Sharing out the kinetic energy in H₈⁷⁺ as a piece of the simple cubic lattice

Nuclei 1–8, each of charge 1, are fixed at (0,0,0), (0,1,0), (1,0,1), (1,1,0), (1,1,1), (1,2,0), (2,1,1) and (2,2,1), in units of 0.8. An electron in ℝ³, at distances r₁, …, r₈ from them, has H = −½Δ − 1/r₁ − … − 1/r₈ in atomic units. How well do fragments of fewer than 8 nuclei bound its ground energy E from below?

Bounds are rounded outwards (lower ones down, upper ones up). Gaps, and the percentages of them closed, come from the printed bounds.

The point group Ci makes the sites within {1,8}, {2,7}, {3,6} and {4,5} equivalent. The distances are
site | to 1 | to 2 | to 3 | to 4 | to 5 | to 6 | to 7 | to 8
1 | 0 | 0.8 | 1.13 | 1.13 | 1.39 | 1.79 | 1.96 | 2.4
2 | 0.8 | 0 | 1.39 | 0.8 | 1.13 | 1.13 | 1.79 | 1.96
3 | 1.13 | 1.39 | 0 | 1.13 | 0.8 | 1.79 | 1.13 | 1.79
4 | 1.13 | 0.8 | 1.13 | 0 | 0.8 | 0.8 | 1.13 | 1.39

If H is an average of Hamiltonians with charges on fewer sites, E is at least the average of their ground energies, since H's ground state is a trial state for each of these fragments. If each fragment's weight is shared among its images under Ci, it's enough to match the total charges 2 on {1,8}, 2 on {2,7}, 2 on {3,6} and 2 on {4,5}. Single atoms do best with charge 8 each and the weights 1/4, 1/4, 1/4 and 1/4, which gives E ≥ −32. For more sites, a search with linear programs picks weights, and charges in steps of 0.5. Beyond pairs it skips some sets of sites, favouring the most spread out. Pairs are certified in spheroidal coordinates, larger fragments by Birman–Schwinger.

With nearest-neighbour pairs:
−½Δ − 4/r₁ − 4/r₂ (sites 0.8 apart) ≥ −14.14, weight 1/2
−½Δ − 4/r₃ − 4/r₅ (sites 0.8 apart) ≥ −14.14, weight 1/2
The charges add up: (1/2)(4) = 2 on {1,8}; (1/2)(4) = 2 on {2,7}; (1/2)(4) = 2 on {3,6}; (1/2)(4) = 2 on {4,5}. So E ≥ −(1/2)(14.14) − (1/2)(14.14) ≥ −14.14.

With all pairs:
−½Δ − 4/r₁ − 4/r₅ (sites 1.39 apart) ≥ −11.16, weight 1/2
−½Δ − 4/r₂ − 4/r₇ (sites 1.79 apart) ≥ −10.32, weight 1/4
−½Δ − 4/r₃ − 4/r₆ (sites 1.79 apart) ≥ −10.32, weight 1/4
The charges add up: (1/2)(4) = 2 on {1,8}; (1/4)(8) = 2 on {2,7}; (1/4)(8) = 2 on {3,6}; (1/2)(4) = 2 on {4,5}. So E ≥ −(1/2)(11.16) − (1/4)(10.32) − (1/4)(10.32) ≥ −10.74.

With triples:
−½Δ − 3/r₁ − 2.5/r₄ − 3/r₇ (sites 1.13, 1.96, 1.13 apart) ≥ −9.09, weight 3/65
−½Δ − 2.5/r₁ − 2.5/r₅ − 2.5/r₆ (sites 1.39, 1.79, 1.13 apart) ≥ −7.63, weight 4/65
−½Δ − 3/r₁ − 2.5/r₅ − 2.5/r₆ ≥ −8.20, weight 37/65
−½Δ − 3/r₂ − 2.5/r₃ − 3/r₇ (sites 1.39, 1.79, 1.13 apart) ≥ −8.93, weight 11/65
−½Δ − 2.5/r₂ − 2/r₄ − 3/r₇ (sites 0.8, 1.79, 1.13 apart) ≥ −8.30, weight 2/13
The charges add up: (3/65)(3) + (4/65)(2.5) + (37/65)(3) = 2 on {1,8}; (3/65)(3) + (11/65)(6) + (2/13)(5.5) = 2 on {2,7}; (4/65)(2.5) + (37/65)(2.5) + (11/65)(2.5) = 2 on {3,6}; (3/65)(2.5) + (4/65)(2.5) + (37/65)(2.5) + (2/13)(2) = 2 on {4,5}. So E ≥ −(3/65)(9.09) − (4/65)(7.63) − (37/65)(8.20) − (11/65)(8.93) − (2/13)(8.30) ≥ −8.35.

With quadruples:
−½Δ − 2/r₁ − 2/r₄ − 2/r₅ − 2/r₈ (sites 1.13, 1.39, 2.4, 0.8, 1.39, 1.13 apart) ≥ −8.22, weight 1/2
−½Δ − 2/r₂ − 2/r₃ − 2/r₆ − 2/r₇ (sites 1.39, 1.13, 1.79, 1.79, 1.13, 1.39 apart) ≥ −7.27, weight 1/2
The charges add up: (1/2)(4) = 2 on {1,8}; (1/2)(4) = 2 on {2,7}; (1/2)(4) = 2 on {3,6}; (1/2)(4) = 2 on {4,5}. So E ≥ −(1/2)(8.22) − (1/2)(7.27) ≥ −7.75.

All 8 nuclei together, with 9 Sturmian shells each, give −7.3429 ≤ E ≤ −7.3347 in 1.8 s. Gaps are measured from −7.3347.
fragments | site sets tried | lower | gap/(−E) | previous gap closed | added time
atoms | 4 | −32 | 336% | – | –
nearest-neighbour pairs | 4 | −14.14 | 93% | 72% | 70 ms
all pairs | 16 | −10.74 | 46% | 50% | 0.3 s
triples | 15 | −8.35 | 14% | 70% | 30 s
quadruples | 12 | −7.75 | 5.7% | 59% | 23 s

By weight, the chosen pairs are 1.59 apart, against 1.28 over all 28 pairs. Searching again without one pair and its equivalents takes −10.74 to −11.04 for {1,5}, −10.97 for {3,6} and −10.91 for {2,7}. The pair bound lets each fragment choose its own state, with these uncertified moments:
state | ⟨−½Δ⟩ | ⟨1/r⟩ at 1,8 | ⟨1/r⟩ at 2,7 | ⟨1/r⟩ at 3,6 | ⟨1/r⟩ at 4,5
{1,5}, charges 4, 4 | 7.20 | 2.29 | – | – | 2.29
{2,7}, charges 4, 4 | 7.64 | – | 2.24 | – | –
{3,6}, charges 4, 4 | 7.64 | – | – | 2.24 | –
all 8 | 1.8 | 0.854 | 1.10 | 1.07 | 1.56
On average they pay 7.42 of kinetic energy for 18.2 of attraction, where the real state pays 1.8 for 9.1.

The nuclei repel by at least 24.14, so the −14.14 from nearest-neighbour pairs, unlike the atoms' bound, puts this geometry above −0.5, the energy of hydrogen and 7 distant bare nuclei.